Lehmann's and Ritz's bounds from two functions for a quadratic-plus-quartic potential on the half-line

A particle on the half-line x > 0, with ψ(0) = 0, has H = −d²/dx² + V with V = x⁴ + 4x² (ħ²/2m = 1). E₀ < E₁ < … are its levels. Enclose E₀ and E₁ with 2 × 2 matrices.

Bounds, including those on roots, are rounded outwards (lower ones down, upper ones up). Percentage gaps come from the rounded numbers as printed.

Writing ψ = xf(x) makes f a radial function in 3 dimensions, with ∇²f = f″ + 2f′/x and weight x².

The harmonic potential V₀ = 9x² has levels eₙ = 3(4n + 3). Since
  V − V₀ + 25/4 = x⁴ − 5x² + 25/4 = (x² − 5/2)² ≥ 0
min–max gives E₂ ≥ 33 − 25/4 = 107/4.

Put K = H − 107/4, and take χ₁ = φ = e^(−3x²/2) and χ₂ = x²φ. Then Kχ₁ = (x⁴ − 5x² − 71/4)φ and Kχ₂ = (x⁶ − 5x⁴ − 23x²/4 − 6)φ. Averaging over the normalized φ², ⟨xⁿ⁺²⟩/⟨xⁿ⟩ = (n + 3)/6, so ⟨x²⟩ = 1/2, ⟨x⁴⟩ = 5/12, ⟨x⁶⟩ = 35/72, ⟨x⁸⟩ = 35/48, ⟨x¹⁰⟩ = 385/288 and ⟨x¹²⟩ = 5005/1728. Then
  A₁₁ = (χ₁, Kχ₁) = ⟨x⁴ − 5x² − 71/4⟩ = 5/12 − 5/2 − 71/4 = −119/6
  A₁₂ = (χ₁, Kχ₂) = ⟨x⁶ − 5x⁴ − 23x²/4 − 6⟩ = 35/72 − 25/12 − 23/8 − 6 = −377/36
  A₂₂ = (χ₂, Kχ₂) = ⟨x⁸ − 5x⁶ − 23x⁴/4 − 6x²⟩ = 35/48 − 175/72 − 115/48 − 3 = −511/72
  B₁₁ = (Kχ₁, Kχ₁) = ⟨x⁸ − 10x⁶ − 21x⁴/2 + 355x²/2 + 5041/16⟩ = 35/48 − 175/36 − 35/8 + 355/4 + 5041/16 = 14231/36
  B₁₂ = (Kχ₁, Kχ₂) = ⟨x¹⁰ − 10x⁸ + 3x⁶/2 + 223x⁴/2 + 2113x²/16 + 213/2⟩ = 385/288 − 175/24 + 35/48 + 1115/24 + 2113/32 + 213/2 = 15391/72
  B₂₂ = (Kχ₂, Kχ₂) = ⟨x¹² − 10x¹⁰ + 27x⁸/2 + 91x⁶/2 + 1489x⁴/16 + 69x² + 36⟩ = 5005/1728 − 1925/144 + 315/32 + 3185/144 + 7445/192 + 69/2 + 36 = 56491/432
and the overlaps are S = [[1, 1/2], [1/2, 5/12]]. A is negative definite, with determinant 20149/648.

Write E = 107/4 − s. Ritz's det(A + sS) = 0 is 108s² − 3168s + 20149 = 0, with roots of at least 20.00954 and 9.32379. Lehmann's det(B + sA) = 0 is 241788s² − 7168968s + 46637389 = 0, with roots of at most 20.01069 and 9.63913. The latter is Ritz's method for 1/K on the vectors Kχ, and gives lower bounds on E₀ and E₁, since K has no third negative level.

So 6.73931 ≤ E₀ ≤ 6.74046 and 17.11087 ≤ E₁ ≤ 17.42621, gaps of 0.011% and 3.0% of the numerical spacing. The uncertified numerical values are 6.739580 and 17.208526.